Error bounds on the dipole moment μ_z of GaS⁻

GaS⁻ has a bond of 2.15 Å, with z pointing from Ga to S. Ĥ is the Coulomb Hamiltonian of 10 electrons (38 more are frozen) in 8 orbitals: 10σ² 11σ² 5π⁴ 12σ² of Hartree–Fock (RHF) in aug-cc-pVDZ, and the 3 virtual combinations closest to the STO-3G space. Its rounded integrals define a finite-basis problem, not the continuum one. Energies are in mEh, with totals counted from E(RHF) = −2320.834 Eh. The Fock levels are 10σ −654 (83% on S), 11σ −273 (55% on Ga), 5π −134 (86% on S), 12σ −106 (67% on Ga), 6π 347 (86% on Ga) and 13σ 580 (63% on Ga). Percentages are uncertified weights of orbitals on atoms and, below, of vectors in excitations i → a of the RHF determinant (only the largest are listed).

ψ is the lowest of 328 ¹A₁ states (in C₂v), and A is the dipole moment μ_z, Σqz over all charges q, about the centre of nuclear charge (in D). Operators are projected on these states. Enclose ⟨A⟩ in ψ from the means E, a and standard deviations σ, Δ of Ĥ, A in trial states φ: configuration interaction truncated by excitation rank. A sharp floor under the second level may be used. Bounds are rounded outwards. Widths are taken from the printed bounds; other table entries, intermediate steps and diagnostics use unrounded values.

As an exception, ratios quoted in the text come from the printed numbers. Bounds on sin θ are rounded up, and the worst-case cos θ down.

The one-electron matrix of A has the rounded eigenvalues −9.56, −6.61 (×2), −4.33, 0.69, 3.22 (×2), 7.78, and the frozen electrons add 30.12. Filling the unrounded ones from either end with 5 pairs gives A₋ = −22.8 ≤ A ≤ A₊ = 51.3. Shell by shell, RHF gives 30.119 (frozen electrons) − 2×5.705 (10σ) − 2×1.949 (11σ) − 4×5.693 (5π) + 2×2.345 (12σ) ≈ −3.27. The determinant's Δ² = 2×4.20² (12σ → 13σ) + 4×2.86² (5π → 6π) + 2×0.854² (11σ → 13σ) + … ≈ 8.34², and its σ² = 199² is 20% 5π 12σ → 6π 13σ, 18% 5π² → 6π² and 11% 11σ² → 6π². The second ¹A₁ level (91% 5π → 6π), rounded down, is β = 179. A verified Cholesky factorization of Ĥ − β plus a rank-one term proves that only ψ lies below it (this step needs the whole matrix, and is not timed below).

Write ψ = φ cos θ + χ sin θ, with χ ⊥ φ. Any admixture of levels above β adds to the spread of φ's energy, so (Temple, Eckart) tan θ ≤ σ/(β − E), which for CISD is 71.70/(179 + 39.9): at worst, sin θ = 0.312 and cos θ = 0.9500. If B ⪰ 0 has mean b in φ, Cauchy–Schwarz gives ⟨B⟩ ≥ ⟨ψ|B|φ⟩²/b ≥ (b cos θ − Δ sin θ)²/b for a positive bracket (Weinhold). Here a = −2.55 and Δ = 7.600. For B = A + 22.8 the bracket is 20.25×0.9500 − 7.600×0.312 = 16.87, so ⟨A⟩ ≥ −22.8 + 16.87²/20.25 ≈ −8.8. For B = 51.3 − A the bracket is 53.85×0.9500 − 7.600×0.312 = 48.79, so ⟨A⟩ ≤ 51.3 − 48.79²/53.85 ≈ 7.1.

The same steps for each trial state, with the milliseconds taken to find it, give:
φ | dimension | ms | E | σ | a | Δ | sin θ ≤ | lower | upper
RHF | 1 | <0.1 | 0.0 | 199 | −3.27 | 8.34 | 0.745 | −20.5 | 34.6
CISD | 44 | 0.3 | −39.9 | 71.7 | −2.55 | 7.60 | 0.312 | −8.8 | 7.1
CISDT | 127 | 0.9 | −41.9 | 38.2 | −2.67 | 7.35 | 0.171 | −5.7 | 1.4
CISDTQ | 251 | 3 | −42.7 | 13.8 | −2.64 | 7.33 | 0.0621 | −3.7 | −1.5
CISDTQ5 | 309 | 4 | −42.8 | 3.26 | −2.64 | 7.33 | 0.0147 | −2.86 | −2.40

The RHF value, −3.269, is first excluded by CISDTQ5, and that proves that correlation in this space raises ⟨A⟩ by 0.40 to 0.87 D. ⟨A⟩ is negative, as CISDTQ is the first to prove. The width at CISDTQ5 is 73% of 0.634, the distance from RHF's −3.269 to the uncertified true −2.635.

Diagonalization (uncertified) gives E₀ = −42.78 and ⟨A⟩ = −2.635, and locates the slack. For some of the trial states, the table compares the bound on sin θ that an exact E₀ would allow with the true value, and then shows what the error χ is made of and how much it changes ⟨A⟩:
φ | E − E₀ | Eckart's √((E − E₀)/(β − E₀)) | true sin θ | χ | unsigned cosine of χ and (A − a)φ | linear term, sin 2θ ⟨χ, Aφ⟩ | ⟨A⟩ − a
CISD | 2.9 | 0.12 | 0.048 | 63% triples | 0.15 | −0.11 | −0.088
CISDT | 0.85 | 0.062 | 0.024 | 88% quadruples | 0.097 | 0.034 | 0.036
CISDTQ | 0.072 | 0.018 | 0.0056 | 86% 5-fold excitations | 0.021 | 0.0017 | 0.0024
CISDTQ5 | 0.0037 | 0.0041 | 0.0012 | 96% 6-fold excitations | 0.0057 | 9.8×10⁻⁵ | 0.00012

At CISDT, the bound on sin θ is 7.1 times the truth: it allows for an error only 222 above E₀, while the root-mean-square excitation is 1610. For CISDT, (A − a)φ is 90% singles and χ mainly quadruples, and taking the two as parallel overstates the linear term 10-fold.

With CISDTQ5's sin θ ≤ 0.0147, other observables are bounded too:
observable | range | RHF | a | Δ | lower | upper
Ga–S midpoint density, the density of all electrons halfway between those nuclei (in a₀⁻³) | [0.0141, 0.1092] | 0.1069 | 0.10590 | 0.0123 | 0.10551 | 0.10625
number of promoted electrons, the total occupation of the orbitals that RHF leaves empty | [0, 6] | 0 | 0.106 | 0.451 | 0.092 | 0.121

Varying Ga–S, with new orbitals, CISDTQ5 gives:
Ga–S | β − E | σ | sin θ ≤ | range | a | Δ | lower | upper
1.90 Å | 268 | 2.62 | 0.00976 | [−20.2, 47.7] | −0.66 | 6.89 | −0.80 | −0.52
2.15 Å | 222 | 3.26 | 0.0147 | [−22.8, 51.3] | −2.64 | 7.33 | −2.86 | −2.40
2.50 Å | 168 | 3.30 | 0.0197 | [−26, 57.3] | −5.35 | 7.85 | −5.67 | −5.01
2.90 Å | 123 | 2.13 | 0.0174 | [−29.3, 65.1] | −7.98 | 8.31 | −8.28 | −7.67
3.40 Å | 84 | 0.599 | 0.00710 | [−34, 76] | −10.03 | 8.53 | −10.16 | −9.90

So ⟨A⟩ falls at each step from 1.90 Å to 3.40 Å.